Building a superpotential for a spiked oscillator in two dimensions, one function at a time

In the continuum in two dimensions, H = −∇² + V(r) (ħ = 1, mass ½), with V(r) = r² + 10/√r. Bound the lowest level E with m = 0 and with |m| = 1 by factorizing H. Errors are relative to the kinetic energy.

Bounds are rounded outwards (lower ones down, upper ones up). Errors come from the printed numbers, unless stated otherwise.

For m = 0 and any φ(r), let A = d/dr − 1/(2r) + φ. On reduced radial functions H = A†A + L, where L = V + φ′ + φ/r − φ², so E ≥ inf L (Barta), as A†A ≥ 0. If the solution of Au = 0 has a finite norm and energy, it gives the upper bound ⟨L⟩. Maximizing inf L is a convex problem. Of 34 candidate terms, each step adds the one that does best and can be rounded and proved in interval arithmetic, with near ties going to the shorter formula. A few of the others, picked by rank, are compared with it, using unrounded and uncertified optima. The tables give each step's bounds, L at a few radii, and the time to round and prove the lower bound. Errors are measured from the middle of the node count's interval.

1. Alone, r leaves an error of 151%. Using r/√(25 + r²) instead would make it about the same, and using r/(25 + r²) instead would make it 1.1 times as large. With φ = 0.4r, L = 10/√r + 0.8 + 0.84r² ≥ 10.85, tightest at r ≈ 1.5. Here u = √r exp(−0.2r²).
2. Adding r/(0.25 + r²) removes 87% of the error. That gain would be 91% as large with r e^(−2r), under 1% with a constant and under 1% with 1/√r. With φ = 0.8r − 1.49r/(0.25 + r²), L = 10/√r + 1.6 + 0.36r² − 2.98/(0.25 + r²) + 2.384r²/(0.25 + r²) + 0.7599r²/(0.25 + r²)² ≥ 11.777, tightest at r ≈ 1.7. Here u = √r (0.25 + r²)^(0.745) exp(−0.4r²).
3. Adding r e^(−0.25r²) removes 78% of the error. That gain would be 99% as large with r/(4 + r²), 2.9% with √(0.5 + r) and under 1% with 1/r. With φ = 0.9r − 1.385r/(0.25 + r²) − 0.243r e^(−0.25r²), L = 10/√r + 1.8 + 0.19r² − 2.77/(0.25 + r²) + 2.493r²/(0.25 + r²) + 0.851775r²/(0.25 + r²)² − 0.486e^(−0.25r²) + 0.5589r²e^(−0.25r²) − 0.67311r²e^(−0.25r²)/(0.25 + r²) − 0.059049r²e^(−0.5r²) ≥ 11.885, tightest at r ≈ 0.55, 1.5 and 2.6.

A validated node count gives 11.91616 < E < 11.91617, with a kinetic energy near 0.704.
step | lower | error | upper | error | L(0.3) | L(1) | L(1.6) | L(2.2) | L(3) | time
1 | 10.85 | 151% | 12.646 | 104% | 19.13 | 11.64 | 10.86 | 11.61 | 14.13 | 9 ms
2 | 11.777 | 20% | 11.9260 | 1.4% | 12.348 | 11.970 | 11.785 | 11.908 | 12.691 | 30 ms
3 | 11.885 | 4.4% | 11.9219 | 0.81% | 12.645 | 11.915 | 11.886 | 11.893 | 11.903 | 70 ms

Refitting without one term multiplies the final unrounded error by 36 (r), 18 (r/(0.25 + r²)) and 4.4 (r e^(−0.25r²)). At step 3 the dual optimum (uncertified), the lowest-energy distribution that these terms can't rule out, puts probabilities 0.1129, 0.7420 and 0.1451 at r ≈ 0.5485, 1.506 and 2.689. Its ⟨r⟩ ≈ 1.57 and ⟨V⟩ ≈ 11.2 compare with the true 1.58 and 11.2.

For |m| = 1, L = V + φ′ + 3φ/r − φ².

1. Alone, r leaves an error of 45%. Using r/√(25 + r²) instead would make it 1.1 times as large, and using r/(25 + r²) instead would make it 1.2 times as large. With φ = 0.6r, L = 10/√r + 2.4 + 0.64r² ≥ 11.91, tightest at r ≈ 1.7. Here u = r^(3/2) exp(−0.3r²).
2. Adding r/(1 + r²) removes 94% of the error. That gain would be 95% as large with r e^(−r). With φ = 0.95r − 1.513r/(1 + r²), L = 10/√r + 3.8 + 0.0975r² − 6.052/(1 + r²) + 2.8747r²/(1 + r²) + 0.736831r²/(1 + r²)² ≥ 12.463, tightest at r ≈ 1.2 and 2.3. Here u = r^(3/2) (1 + r²)^(0.7565) exp(−0.475r²).
3. Adding r/(0.25 + r²) removes 37% of the error. That gain would be 74% as large with r e^(−4r²). With φ = 0.93r − 1.1r/(1 + r²) − 0.298r/(0.25 + r²), L = 10/√r + 3.72 + 0.1351r² − 1.192/(0.25 + r²) + 0.55428r²/(0.25 + r²) − 4.4/(1 + r²) + 2.046r²/(1 + r²) + 0.507196r²/(0.25 + r²)² − 0.6556r²/((1 + r²)(0.25 + r²)) + 0.99r²/(1 + r²)² ≥ 12.476, tightest at r ≈ 1.0 and 2.0.

A validated node count gives 12.498375 < E < 12.498376, with a kinetic energy near 1.31.
step | lower | error | upper | error | L(0.5) | L(1.2) | L(1.7) | L(2.3) | L(3) | time
1 | 11.91 | 45% | 12.63 | 10% | 16.70 | 12.45 | 11.92 | 12.38 | 13.93 | 7 ms
2 | 12.463 | 2.7% | 12.5017 | 0.25% | 13.818 | 12.464 | 12.472 | 12.464 | 12.499 | 40 ms
3 | 12.476 | 1.7% | 12.49916 | 0.060% | 13.082 | 12.481 | 12.482 | 12.484 | 12.600 | 90 ms

At step 3 the dual optimum (uncertified), the lowest-energy distribution that these terms can't rule out, puts probabilities 0.306 and 0.694 at r ≈ 0.989 and 2.07. Its ⟨r⟩ ≈ 1.74 and ⟨V⟩ ≈ 11.2 compare with the true 1.73 and 11.2.

These factorizations alone put the excitation energy between 0.554 and 0.615.